Three particles of charge −1 and two of charge 2 in a parabolic dot, at coupling 0.02

In the 3D continuum and in oscillator units, H = Σ (pᵢ² + rᵢ²)/2 + 0.02Σ qᵢqⱼ/rᵢⱼ, with each pair counted once, q = −1 for three particles and q = 2 for two, and no exchange symmetry imposed. Bound the lowest energy E.

Final and intermediate bounds are rounded outwards (lower ones down, upper ones up). Gaps come from the printed numbers.

1. Hall and Post's identity. Σ pᵢ² = ((Σ pᵢ)² + Σ (pᵢ − pⱼ)²)/5, and the same holds for positions. A pair has r = rᵢⱼ, −i∇ = (pᵢ − pⱼ)/2 and g = (5/2)qᵢqⱼ times the coupling. H is the centre of mass, at 3/2, plus 2/5 of a sum over pairs of h = −∇² + r²/4 + g/r, with g = 0.05 for three −− pairs, 0.2 for one ++ pair and −0.1 for six +− pairs. Replacing each h by its lowest level bounds E from below. That is an s level, so only s levels count here. At g = 0 the first two are 3/2 and 7/2. In the first, ⟨1/r⟩ = √(2/π), which is between 0.79788 and 0.79789, ⟨r⟩ is twice that, and 1/r has the variance 1 − 2/π < 0.3634.

2. Shared kinetic energy and Bazley. An attraction can take a share t of the kinetic energy, which makes a hydrogen atom at −g²/(4t) and leaves an oscillator scaled by √(1 − t). By Cauchy–Schwarz, a repulsion lifts the lowest level by at least g/⟨r⟩, up to the next s level (Bazley).
g = 0.05: h ≥ 1.5 + min(0.05/(2·0.79789), 2) ≥ 1.531332
g = 0.2: h ≥ 1.5 + min(0.2/(2·0.79789), 2) ≥ 1.625330
g = −0.1: h ≥ 1.5·√0.94 − 0.1²/(4·0.06) ≥ 1.412637
So E ≥ 3/2 + 1.2·1.531332 + 0.4·1.625330 + 2.4·1.412637 ≥ 7.37805.

3. Temple's inequality. In the ground state at g = 0, h has the mean 3/2 + g√(2/π) and the variance g²(1 − 2/π). If the mean is below the second s level, the lowest is at least mean − variance/(second − mean). A repulsion only raises levels, and for an attraction, Weyl's inequality bounds the second s level by the oscillator's second plus the atom's first.
g = 0.05: the second s level is at least 3.5, and the mean is between 1.539894 and 1.539895, so h ≥ 1.539894 − 0.3634·0.05²/(3.5 − 1.539895) ≥ 1.539430.
g = 0.2: the second s level is at least 3.5, and the mean is between 1.659576 and 1.659577, so h ≥ 1.659576 − 0.3634·0.2²/(3.5 − 1.659577) ≥ 1.651677.
g = −0.1: the second s level is at least 3.5·√0.96 − 0.1²/(4·0.04) ≥ 3.366, and the mean is between 1.420211 and 1.420212, so h ≥ 1.420211 − 0.3634·0.1²/(3.366 − 1.420212) ≥ 1.418343.
So E ≥ 3/2 + 1.2·1.539430 + 0.4·1.651677 + 2.4·1.418343 = 7.41201.

4. A squeezed Gaussian. Any state's mean energy bounds E from above. Take the ground state without charges, and multiply the variance of each relative (Jacobi) mode by some u, which makes its energy 0.75(u + 1/u). A pair whose variance is multiplied by s has ⟨1/r⟩ = √(2/π)/√s. A like pair has its group's factor. The variance of a +− pair comes from each particle's offset from its group's centre, with the share (n − 1)/(2n) for a group of n, and the rest from the centres' separation. Take u = 0.997 for the two modes within the negative charges, 1 for the mode within the positive charges and 0.974 for the motion of one sign against the other. A +− pair's variance is then multiplied by (1/3)·0.997 + 1/4 + (5/12)·0.974 = 5929/6000.
The relative oscillators give 0.75·(2·(0.997 + 1/0.997) + 1 + 1 + 0.974 + 1/0.974) ≤ 6.000535, and the charges 0.02·√(2/π)·(3/√0.997 + 4 − 12/√(5929/6000)) ≤ −0.080859. So E ≤ 3/2 + 6.000535 − 0.080859 ≤ 7.41968.

Result: 7.41201 ≤ E ≤ 7.41968. Relative to the attraction in the free ground state, 6·0.04·√(2/π) ≈ 0.191, the gaps are 21.8% (shared kinetic energy and Bazley) and 4.0% (Temple). So the charges lower the energy from 15/2.

Second case. H = Σ (pᵢ² + rᵢ²)/2 + 0.05Σ qᵢqⱼ/rᵢⱼ, with each pair counted once, q = −1 for three particles and q = 2 for two, and no exchange symmetry imposed.

1. Hall and Post's identity. H is the centre of mass, at 3/2, plus 2/5 of a sum over pairs of h = −∇² + r²/4 + g/r, with g = 0.125 for three −− pairs, 0.5 for one ++ pair and −0.25 for six +− pairs.

2. Shared kinetic energy and Bazley.
g = 0.125: h ≥ 1.5 + min(0.125/(2·0.79789), 2) ≥ 1.578331
g = 0.5: h ≥ 1.5 + min(0.5/(2·0.79789), 2) ≥ 1.813326
g = −0.25: h ≥ 1.5·√0.86 − 0.25²/(4·0.14) ≥ 1.279435
So E ≥ 3/2 + 1.2·1.578331 + 0.4·1.813326 + 2.4·1.279435 ≥ 7.18997.

3. Temple's inequality.
g = 0.125: the second s level is at least 3.5, and the mean is between 1.599735 and 1.599736, so h ≥ 1.599735 − 0.3634·0.125²/(3.5 − 1.599736) ≥ 1.596746.
g = 0.5: the second s level is at least 3.5, and the mean is between 1.898942 and 1.898943, so h ≥ 1.898942 − 0.3634·0.5²/(3.5 − 1.898943) ≥ 1.842198.
g = −0.25: the second s level is at least 3.5·√0.91 − 0.25²/(4·0.09) ≥ 3.165, and the mean is between 1.300528 and 1.300529, so h ≥ 1.300528 − 0.3634·0.25²/(3.165 − 1.300529) ≥ 1.288346.
So E ≥ 3/2 + 1.2·1.596746 + 0.4·1.842198 + 2.4·1.288346 ≥ 7.24500.

4. A squeezed Gaussian. Take u = 0.993 for the two modes within the negative charges, 1.01 for the mode within the positive charges and 0.94 for the motion of one sign against the other. A +− pair's variance is then multiplied by (1/3)·0.993 + (1/4)·1.01 + (5/12)·0.94 = 5851/6000.
The relative oscillators give 0.75·(2·(0.993 + 1/0.993) + 1.01 + 1/1.01 + 0.94 + 1/0.94) ≤ 6.003021, and the charges 0.05·√(2/π)·(3/√0.993 + 4/√1.01 − 12/√(5851/6000)) ≤ −0.205899. So E ≤ 3/2 + 6.003021 − 0.205899 ≤ 7.29713.

Result: 7.24500 ≤ E ≤ 7.29713. Relative to the attraction in the free ground state, 6·0.1·√(2/π) ≈ 0.479, the gaps are 22.4% (shared kinetic energy and Bazley) and 10.9% (Temple). So the charges lower the energy from 15/2.

Third case. H = Σ (pᵢ² + rᵢ²)/2 + 0.1Σ qᵢqⱼ/rᵢⱼ, with each pair counted once, q = −1 for three particles and q = 2 for two, and no exchange symmetry imposed.

1. Hall and Post's identity. H is the centre of mass, at 3/2, plus 2/5 of a sum over pairs of h = −∇² + r²/4 + g/r, with g = 0.25 for three −− pairs, 1 for one ++ pair and −0.5 for six +− pairs.

2. Shared kinetic energy and Bazley.
g = 0.25: h ≥ 1.5 + min(0.25/(2·0.79789), 2) ≥ 1.65666
g = 1: h ≥ 1.5 + min(1/(2·0.79789), 2) ≥ 2.12665
g = −0.5: h ≥ 1.5·√0.73 − 0.5²/(4·0.27) ≥ 1.05011
So E ≥ 3/2 + 1.2·1.65666 + 0.4·2.12665 + 2.4·1.05011 ≥ 6.8589.

3. Temple's inequality.
g = 0.25: the second s level is at least 3.5, and the mean is between 1.69947 and 1.69948, so h ≥ 1.69947 − 0.3634·0.25²/(3.5 − 1.69948) ≥ 1.68685.
g = 1: the second s level is at least 3.5, and the mean is between 2.29788 and 2.29789, so h ≥ 2.29788 − 0.3634·1²/(3.5 − 2.29789) ≥ 1.99557, and step 2's value stays.
g = −0.5: the second s level is at least 3.5·√0.82 − 0.5²/(4·0.18) ≥ 2.822, and the mean is between 1.10105 and 1.10106, so h ≥ 1.10105 − 0.3634·0.5²/(2.822 − 1.10106) ≥ 1.04825, and step 2's value stays.
So E ≥ 3/2 + 1.2·1.68685 + 0.4·2.12665 + 2.4·1.05011 ≥ 6.8951.

4. A squeezed Gaussian. Take u = 0.98 for the two modes within the negative charges, 1.02 for the mode within the positive charges and 0.88 for the motion of one sign against the other. A +− pair's variance is then multiplied by (1/3)·0.98 + (1/4)·1.02 + (5/12)·0.88 = 569/600.
The relative oscillators give 0.75·(2·(0.98 + 1/0.98) + 1.02 + 1/1.02 + 0.88 + 1/0.88) ≤ 6.01318, and the charges 0.1·√(2/π)·(3/√0.98 + 4/√1.02 − 12/√(569/600)) ≤ −0.42539. So E ≤ 3/2 + 6.01318 − 0.42539 ≤ 7.0878.

Result: 6.8951 ≤ E ≤ 7.0878. Relative to the attraction in the free ground state, 6·0.2·√(2/π) ≈ 0.957, the gaps are 23.9% (shared kinetic energy and Bazley) and 20.1% (Temple). So the charges lower the energy from 15/2.